Model of an ion on sidebands of two modes: lowest level of a sector

A doublet (σz = ±1, σ₊ = σ₋† = |↑⟩⟨↓|) couples to untruncated oscillators a and b. In units of a's quantum,
H = a†a + 0.5b†b + σz + 0.25(a²σ₊ + a†²σ₋) + 1.5(b†σ₊ + bσ₋).
Enclose the lowest energy E among the states that H connects to |0,0,↓⟩ (no quanta in a, none in b).

Bounds are rounded outwards (lower ones down, upper ones up). Gaps, misses and percentage errors come from the printed numbers.

a²σ₊ annihilates |0,0,↓⟩, and b†σ₊ and a†²σ₋ alternately generate |0,0,↓⟩, |0,1,↑⟩, |2,1,↓⟩, |2,2,↑⟩, |4,2,↓⟩, …. In this chain d(n) = ⟨n|H|n⟩ and β(n) = ⟨n−1|H|n⟩², counting sites from 0.
|2j,j,↓⟩: d(2j) = 2j + 0.5j − 1 = 2.5j − 1, β(2j) = 0.0625(2j)(2j−1).
|2j,j+1,↑⟩: d(2j+1) = 2j + 0.5(j+1) + 1 = 2.5j + 1.5, β(2j+1) = 2.25(j+1).
Thus d = −1, 1.5, 1.5, 4, 4, 6.5, 6.5, 9, … and β = 0, 2.25, 0.125, 4.5, 0.75, 6.75, 1.875, 9, ….

For any weight q > 0, a link can lower the energy by at most qψ(n)² + (β/q)ψ(n−1)², by a completed square. So H ≥ diag R, with R(n) = d(n) − q(n) − β(n+1)/q(n+1) and q(0) = 0. The weights q(2j) = 2j and q(2j+1) = 2(j+1) give
R(2j) = 2.5j − 1 − 2j − 1.125 = 0.5j − 2.125,
R(2j+1) = 2.5j + 1.5 − 2(j+1) − 0.0625(2j+1) = 0.375j − 0.5625.
So R = −2.125, −0.5625, −1.625, −0.1875, −1.125, … and E ≥ R(0) = −2.125.

Now keep sites 0 to 3 exact. Beyond site 3, R(n) ≥ R(4) = −1.125 ≥ x = −1.714, so there the pivots of H − x, eliminated inwards by p(n) = d(n) − x − β(n+1)/p(n+1), are at least q(n). From q(4) = 4, rounding down:
p(3): 5.714 − 0.75/4 → 5.526
p(2): 3.214 − 4.5/5.526 → 2.399
p(1): 3.214 − 0.125/2.399 → 3.161
p(0): 0.714 − 2.25/3.161 → 0.002
All are positive, so E ≥ −1.714. The state ψ = (50, −24, 3, −1) has Σψ² = 3086 and Σdψ² = −2500 + 864 + 13.5 + 4 = −1618.5, and the links subtract 2(1200√2.25 + 72√0.125 + 3√4.5) ≥ 3663.6, so ⟨H⟩ ≤ (−1618.5 − 3663.6)/3086 ≤ −1.711.

The coupling lowers the level by S = d(0) − E ≈ 0.712. Each row is a separate certificate, whose pivots keep more digits than the worked ones.
last site kept | lower (pivots) | upper (chain cut there) | gap/S | time
1 | −1.714 | −1.702 | 0.017 | 3 ms
2 | −1.7135 | −1.7096 | 0.0055 | 3 ms
3 | −1.71205 | −1.71194 | 1.5e-4 | 4 ms
4 | −1.712032 | −1.712013 | 2.7e-5 | 3 ms
5 | −1.71202671 | −1.71202610 | 8.6e-7 | 4 ms
6 | −1.712026607 | −1.712026535 | 1.0e-7 | 3 ms

The bound −2.125 misses by 58% of S, of which 70% is ⟨R⟩ − R(0) and 30% the dropped squares. Uncertified, ⟨a†a⟩ ≈ 0.00917, ⟨b†b⟩ ≈ 0.188 and ⟨σz⟩ ≈ −0.633.

Second-order perturbation theory about site 0 gives −1 − 2.25/2.5 ≈ −1.900, which is too low by 26% of S. Fourth order adds (2.25/2.5²)(2.25/2.5 − 0.125/2.5) ≈ 0.306, and the sum, −1.594, is too high by 17% of S.

With the couplings scaled by λ, new round weights, and the miss and S taken from each row's upper bound:
λ | bound from the least R | E | its miss/S
0.25 | −1.0938 | [−1.0552, −1.0551] | 70%
0.5 | −1.375 | [−1.209, −1.208] | 80%
1.5 | −3.250 | [−2.358, −2.357] | 66%
2 | −5.50 | [−3.10, −3.09] | 115%
3 | −14.50 | [−5.90, −5.89] | 176%